Order of two Bloch levels at X in a rectangular lattice with plane group p2mm

A particle in the infinite continuum has H = −∇² + V, with

V = −0.2 C₁ − 0.2 C₂ − 0.3 C₃
C₁ = cos y
C₂ = cos x
C₃ = cos x cos y

The coordinates are the phases bᵢ·r of the cell's reciprocal basis, so ∇² = ∂x² + 0.5∂y², with energies in units of ħ²b₁²/2m. Reciprocal vectors G = (h, j) have integer entries, and |G|² = h² + 0.5j².

At Bloch vector k = (1/2, 0), sector A is even under (x, y) → (−x, y) and (x, −y). Sector B is even under (x, −y), and odd under (−x, y). Bound their lowest levels, E_A and E_B, and Δ = E_B − E_A.

Bounds are rounded outwards (lower ones down, upper ones up). Percentages, and bounds on Δ for this V, come from the printed numbers.

Term by term, V ≥ v = −(0.2×1 + 0.2×1 + 0.3×1) = −0.7.

Sector A has symmetrized waves of kinetic energy 0.25, 0.75, 2.25, …, of which six are needed.

function | kinetic energy t | mean square
f₁ = cos(x/2) | 0.25 | 1/2
f₂ = cos(x/2) cos y | 0.75 | 1/4
f₃ = cos(3x/2) | 2.25 | 1/2
f₄ = cos(x/2) cos 2y | 2.25 | 1/4
f₅ = cos(3x/2) cos y | 2.75 | 1/4
f₆ = cos(3x/2) cos 2y | 4.25 | 1/4

C₁f₁ = f₂
C₂f₁ = (1/2) f₁ + (1/2) f₃
C₃f₁ = (1/2) f₂ + (1/2) f₅
Vf₁ = −0.1 f₁ − 0.35 f₂ − 0.1 f₃ − 0.15 f₅
C₁f₂ = (1/2) f₁ + (1/2) f₄
C₂f₂ = (1/2) f₂ + (1/2) f₅
C₃f₂ = (1/4) f₁ + (1/4) f₃ + (1/4) f₄ + (1/4) f₆
Vf₂ = −0.175 f₁ − 0.1 f₂ − 0.075 f₃ − 0.175 f₄ − 0.1 f₅ − 0.075 f₆

So f₁ has energy θ = 0.25 − 0.1 = 0.15, and squared couplings (after normalization) w₂ = 0.35²/2 = 0.06125, w₃ = 0.1² = 0.01 and w₅ = 0.15²/2 = 0.01125. Orthogonal to f₁ and f₂, H ≥ t + v ≥ 2.25 − 0.7 = 1.55. So E = 0.023 is a lower bound if the Schur complement of H − E on f₁ and f₂ is nonnegative. Each other function lowers that by at most the product of its couplings over t + v − E, which leaves 1/2 × [[a, b], [b, c]], with
a = 0.127 − 0.01/1.527 − 0.01125/2.027 ≥ 0.1149
c = 0.3135 − 0.0209375/1.527 − 0.005/2.027 − 0.0028125/3.527 ≥ 0.2965
|b| = |−0.175 − 0.0075/1.527 − 0.0075/2.027| ≤ 0.1837
As a > 0 and ac ≥ b², E_A ≥ 0.023. From above, f₁ + u f₂ has energy (0.15 − 0.35 u + 0.325 u²)/(1 + 0.5 u²), and u = 0.58 gives E_A ≤ 0.049.

Sector B starts at t = 0.25, 0.75, 2.25, …, of which six are needed.

function | t | mean square
g₁ = sin(x/2) | 0.25 | 1/2
g₂ = sin(x/2) cos y | 0.75 | 1/4
g₃ = sin(3x/2) | 2.25 | 1/2
g₄ = sin(3x/2) cos y | 2.75 | 1/4
g₅ = sin(5x/2) | 6.25 | 1/2
g₆ = sin(5x/2) cos y | 6.75 | 1/4

C₁g₁ = g₂
C₂g₁ = −(1/2) g₁ + (1/2) g₃
C₃g₁ = −(1/2) g₂ + (1/2) g₄
Vg₁ = 0.1 g₁ − 0.05 g₂ − 0.1 g₃ − 0.15 g₄
C₁g₃ = g₄
C₂g₃ = (1/2) g₁ + (1/2) g₅
C₃g₃ = (1/2) g₂ + (1/2) g₆
Vg₃ = −0.1 g₁ − 0.15 g₂ − 0.2 g₄ − 0.1 g₅ − 0.15 g₆

Here θ = 0.25 + 0.1 = 0.35, and w₂ = 0.05²/2 = 0.00125, w₃ = 0.1² = 0.01 and w₄ = 0.15²/2 = 0.01125. Keeping g₁ and g₃, with E = 0.039 below 0.75 − 0.7:
a = 0.311 − 0.00125/0.011 − 0.01125/2.011 ≥ 0.1917
c = 2.211 − 0.01125/0.011 − 0.02/2.011 − 0.01/5.511 − 0.01125/6.011 ≥ 1.1746
|b| = |−0.1 − 0.00375/0.011 − 0.015/2.011| ≤ 0.4484
As a > 0 and ac ≥ b², E_B ≥ 0.039. From above, g₁ + u g₃ has energy (0.35 − 0.2 u + 2.25 u²)/(1 + u²), and u = 0.052 gives E_B ≤ 0.345.

So far −0.01 ≤ Δ ≤ 0.322, which leaves the order open. Now let P project on a sector's n functions of least kinetic energy, listed above or not. Ritz's upper bound ignores the rest. Schur's lower bound keeps the couplings to them, but lowers V to −0.7 among them. Aronszajn's lowers W = V + 0.7 ≥ 0 to WP(PWP)⁻¹PW, and also bounds the second level, which Temple's inequality needs.

sector | n | Ritz (upper) | Schur | Aronszajn | Temple | (upper − best lower)/splitting | time
A | 1 | 0.15 | −0.16 | −0.10 | −0.21 | 82% | 3 ms
A | 4 | 0.039 | 0.026 | 0.027 | 0.004 | 3.9% | 3 ms
A | 10 | 0.0295904 | 0.0295865 | 0.0295865 | 0.0295488 | 0.0013% | 4 ms
B | 1 | 0.35 | 0.04 | 0.04 | no bound | 101% | 4 ms
B | 4 | 0.3415 | 0.3326 | 0.3330 | 0.3112 | 2.8% | 3 ms
B | 10 | 0.3351273 | 0.3351246 | 0.3351246 | 0.3350885 | 0.00088% | 4 ms

Hence 0.3055342 ≤ Δ ≤ 0.3055408, and A is lower. Among all the levels at this k (uncertified), E_A is band 1 and E_B is band 2.

First-order perturbation theory gives Δ = 0.2. Second order gives 0.15 − 0.06125/0.5 − 0.01/2 − 0.01125/2.5 ≈ 0.0180 for A, which is provably too low, by about 3.8% of |Δ|. For B it gives 0.35 − 0.00125/0.5 − 0.01/2 − 0.01125/2.5 ≈ 0.3380, which is provably too high, by about 0.94% of |Δ|.

With λV in place of V, the two unrounded second-order sums predict Δ ≈ 0.2 λ + 0.12 λ².

λ | predicted | certified Δ
−1 | −0.0800 | [−0.104, −0.103]
0.25 | 0.0575 | [0.0575, 0.0576]
0.5 | 0.130 | [0.129, 0.130]
1 | 0.320 | [0.305, 0.306]
2 | 0.880 | [0.714, 0.715]
4 | 2.72 | [1.46, 1.47]